A particle in a polyomino of 16 squares

A · · B ·
C D E F G
H I J K L
M N O P ·

A to P are unit squares. Bound the lowest eigenvalue λ of the continuum −∇² in the lettered region, with ψ = 0 on its walls. Is the five-point finite-difference eigenvalue a bound here?

Bounds are rounded outwards (lower ones down, upper ones up). Gaps and percentages come from the printed bounds.

Enlarging the region lowers λ, so the enclosing 5×4 box gives λ ≥ π²(1/25 + 1/16) ≥ 1.011. Rounding it into a disc of the same area 16 also lowers it (Faber–Krahn), so λ ≥ 2.4048²π/16 ≥ 1.135. Along a wall-to-wall chord of length ℓ, the kinetic energy is at least π²/ℓ² per unit probability. Summed over the axis-parallel chords through a point, 1/ℓ² is 1/25 + 1/16 = 41/400 in C, F, H and K; 1/16 + 1/16 = 1/8 in M and P; 1/25 + 1/9 = 34/225 in D, E, I and J; 1/16 + 1/9 = 25/144 in N and O; 1/25 + 1/4 = 29/100 in G and L; 1/16 + 1 = 17/16 in A and B. So λ ≥ 41π²/400 ≥ 1.011.

The inscribed 4×3 rectangle CDEFHIJKMNOP gives λ ≤ 25π²/144 ≤ 1.714. A better trial state mixes the normalized ground states of two rectangles, each extended by zero: u₁ on CDEFHIJKMNOP (4×3, level 1.714) and u₂ on CDEFGHIJKL (5×2, level 2.863). Where they overlap, (∫uᵢuⱼ, ∫∇uᵢ·∇uⱼ) is (0.753, 1.13) for u₁u₂. These are rounded to the safe side, and ψ = 20u₁ + 3u₂ has ∫ψ² ≥ 499.36 and ∫|∇ψ|² ≤ 846.967, so λ ≤ 1.697.

Hersch's method gives each shared edge its own number p, and adds p∫ψ² over that edge to the energy on one side and −p∫ψ² on the other, which changes nothing in total. Each square then separates into intervals with these Robin coefficients at their ends (∞ at walls), and λ is at least the lowest square's level. The table gives each interval's two coefficients and its ground state, with rounded constants and coordinates measured within the square, and adds up the exact levels, each rounded down.

square | x ends: ground state | y ends: ground state | level ≥
A | (∞, ∞): sin(πx) | (−2.9, ∞): sinh(2.88(1−y)) | 9.869 − 8.306 = 1.563
B | (∞, ∞): sin(πx) | (−2.9, ∞): sinh(2.88(1−y)) | 9.869 − 8.306 = 1.563
C | (∞, −0.61): sin(1.04x) | (−0.53, 2.9): sin(0.677(1−y) + 0.23) | 1.082 + 0.458 = 1.540
D | (0.61, −0.15): cos(0.564x − 0.82) | (−0.56, ∞): sin(1.10(1−y)) | 0.318 + 1.209 = 1.527
E | (0.15, 0.05): cos(0.441x − 0.33) | (−0.51, ∞): sin(1.15(1−y)) | 0.194 + 1.333 = 1.527
F | (−0.05, 1.14): cos(0.864x + 0.058) | (−0.36, 2.9): sin(0.889(1−y) + 0.30) | 0.747 + 0.789 = 1.536
G | (−1.14, ∞): sinh(0.657(1−x)) | (−0.23, ∞): sin(1.41(1−y)) | −0.432 + 1.985 = 1.553
H | (∞, −0.83): sin(0.702x) | (0.61, 0.53): cos(1.02y − 0.54) | 0.492 + 1.038 = 1.530
I | (0.83, −0.14): cos(0.681x − 0.88) | (0.62, 0.56): cos(1.04y − 0.54) | 0.463 + 1.071 = 1.534
J | (0.14, 0.37): cos(0.691x − 0.20) | (0.64, 0.51): cos(1.02y − 0.56) | 0.477 + 1.044 = 1.521
K | (−0.37, 1.42): sin(0.621(1−x) + 0.41) | (1, 0.36): cos(1.07y − 0.75) | 0.385 + 1.152 = 1.537
L | (−1.42, ∞): sinh(1.17(1−x)) | (∞, 0.23): sin(1.70y) | −1.371 + 2.906 = 1.535
M | (∞, −0.84): sin(0.682x) | (∞, −0.61): sin(1.04y) | 0.464 + 1.082 = 1.546
N | (0.84, −0.14): cos(0.685x − 0.89) | (∞, −0.62): sin(1.03y) | 0.469 + 1.057 = 1.526
O | (0.14, 0.43): cos(0.726x − 0.19) | (∞, −0.64): sin(1.00y) | 0.526 + 1.005 = 1.531
P | (−0.43, ∞): sin(1.24(1−x)) | (∞, −1): y | 1.527

Hence λ ≥ 1.521, set by J. Subdividing tightens this. Each row below uses the optimal p on its grid for the lower bound, and Rayleigh–Ritz with piecewise biquadratic functions for the upper one. Graded parts grow as 1:3:5:… from both ends.

parts per side | numbers p | functions | lower | upper | gap/upper | time
1 | 22 | 45 | 1.531 | 1.586 | 3.5% | 8 ms
2 equal | 108 | 217 | 1.548 | 1.579 | 2.0% | 20 ms
4 equal | 472 | 945 | 1.562 | 1.576 | 0.89% | 40 ms
8 equal | 1968 | 3937 | 1.5688 | 1.5750 | 0.39% | 0.2 s
8 graded | 1968 | 3937 | 1.5714 | 1.5745 | 0.20% | 0.2 s
16 graded | 8032 | 16065 | 1.57350 | 1.57438 | 0.056% | 1.0 s

The certificate's 1.521 closes 88% of the gap between Faber–Krahn's 1.135 and the upper bound 1.57438.

On a box, the five-point Laplacian always underestimates λ. On this region it gives, in floating point:

spacing | inner points | eigenvalue | verdict
1/2 | 45 | 1.58100 | too high
1/3 | 115 | 1.58405 | too high
1/4 | 217 | 1.58306 | too high
1/6 | 517 | 1.58073 | too high
1/8 | 945 | 1.57917 | too high
1/12 | 2185 | 1.57746 | too high
1/16 | 3937 | 1.57659 | too high
1/24 | 8977 | 1.57572 | too high

So it is not a lower bound here.